One qubit and two modes with transverse and quadrature coupling

With Pauli matrices X, Y, Z and untruncated oscillators a and b, in units of a's quantum,
H = 1.5Z + a†a + 1.5b†b + 0.8X(a + a†) + [0.4iYb† + h.c.].
Bound the ground energy E from below, by sums of squares and by constraints on the ground state's moments.

Bounds are rounded outwards (lower ones down, upper ones up). Gaps and percentages come from the printed numbers, unless stated otherwise.

H is real and commutes with Z(−1)^(a†a + b†b). A Ritz state with up to 8 quanta gives E ≤ −1.71643947, which is S ≈ 0.216 below the uncoupled level at −1.500. Dropping the squares A†A with A = 0.8X + a and 1.5A†A with A = (4/15)iY + b leaves −56/75 + 1.5Z, so E ≥ −2.2467, a gap of 2.5 S.

Any other squares A†A may be dropped too, if what remains acts on the qubit alone. Letting A combine a, a†, b, b† and qubit operators of the same symmetry gives −1.7396, closing 96% of that gap. Further terms in A, the best pair first:
Za and Za†: −1.7197, 99% closed (in their place, the pair with Zb would reach about −1.7331).

Pruned and rounded, such a certificate is H = R + Σ Qᵢⱼvᵢ†vⱼ, with Q positive semidefinite and given by its lower triangle:
v = (X, iY, a, b, b†, Za, Za†),
Q = [0.65; −0.75, 0.94; 0, 0, 0.01; −0.12, 0.26, 0, 1.47; 0.12, −0.14, 0, 0, 0.03; −0.27, 0.52, 0, 0.05, −0.07, 0.85; −0.27, 0.28, 0, 0.07, −0.05, 0, 0.14].
Expanding reproduces H's terms with oscillators, here up to adjoints:
Xa: 0.52 + 0.28 = 0.8
iYb: −0.26 − 0.14 = −0.4
a†a: 0.01 + 0.85 + 0.14 = 1
b†b: 1.47 + 0.03 = 1.5
iYa: 0.27 − 0.27 = 0
Xb: −0.12 + 0.12 = 0
Zab: 0.07 − 0.07 = 0
Zb†a: 0.05 − 0.05 = 0
What remains is R = −1.76, so E ≥ −1.76. This short version closes 92% of the first gap.

Allowing every A that is linear in the oscillators is the same as minimizing ⟨H⟩ over moments of degree 2 with all ⟨A†A⟩ ≥ 0, and gives −1.7184. An eigenstate also has ⟨[H, O]⟩ = 0, which that optimum violates. For example, with shares from unrounded bounds:
[H, Xa] = −0.8 − Xa + 3iYa − 0.8(Zab − Zb†a) has the mean 0.013. Imposed alone, it closes 3.1% of what is left.
[H, iYa] = −0.8Z + 3Xa − iYa − 1.6(Za² + Za†a) has the mean 0.013. Imposed alone, it closes 1.1% of what is left.
[H, Xb] = 0.4Z − 1.5Xb + 3iYb − 0.8(Zb² − Zb†b) has the mean 0.0011. Imposed alone, it closes under 1% of what is left.
A ground state has ⟨O†[H, O]⟩ ≥ 0 as well, since O cannot lower its energy. The cases that limit the fourth moments are
O = a²: ⟨1.6Xa†²a + 2a†²a²⟩ ≤ 0.
O = ab: ⟨0.4iYa†b†a + 0.8Xa†b†b + 2.5a†b†ab⟩ ≤ 0.
O = b²: ⟨0.8iYb†²b + 3b†²b²⟩ ≤ 0.

In the table O runs over the products whose commutator fits the degree, and ⟨Oᵢ†[H, Oⱼ]⟩ is a positive matrix.
constraints | moments | lower bound | gap/S | time
degree 2: squares | 17 | −1.7184 | 0.0091 | 9 ms
and [H, O] | 17 | −1.71725 | 0.0038 | 10 ms
and O†[H, O] | 17 | −1.71725 | 0.0038 | 20 ms
degree 4: squares alone | 75 | −1.7184 | 0.0091 | 40 ms
and O†[H, O] for O = a², ab, b² | 75 | −1.716459 | 9.0e-5 | 40 ms
and [H, O] | 75 | −1.7164491 | 4.5e-5 | 40 ms
and O†[H, O] | 75 | −1.71643951 | 1.9e-7 | 70 ms
Squares of degree 4 alone gain nothing, as their quartic terms cannot cancel. The solver's residuals are bounded with the ground state's ‖aᵏψ‖ ≤ 0.8ᵏ and ‖bᵏψ‖ ≤ (4/15)ᵏ, which follow from taking those powers for O. Maximizing ⟨H⟩ under the last row's constraints gives E ≤ −1.7164382 with no trial state.

With ⟨H⟩ held below the Ritz bound, the sixth row encloses these moments of the equal mixture of ground states:
moment | first row's optimum (uncertified) | proved
⟨Z⟩ | −0.885 | [−0.8881, −0.8880]
⟨Xa⟩ | −0.269 | [−0.2607, −0.2606]
⟨iYb⟩ | 0.083 | [0.0834, 0.0835]
⟨a²⟩ | 0.215 | [0.2085, 0.2086]
⟨a†a⟩ | 0.095 | [0.0883, 0.0884]
⟨b†b⟩ | 0.007 | [0.0073, 0.0074]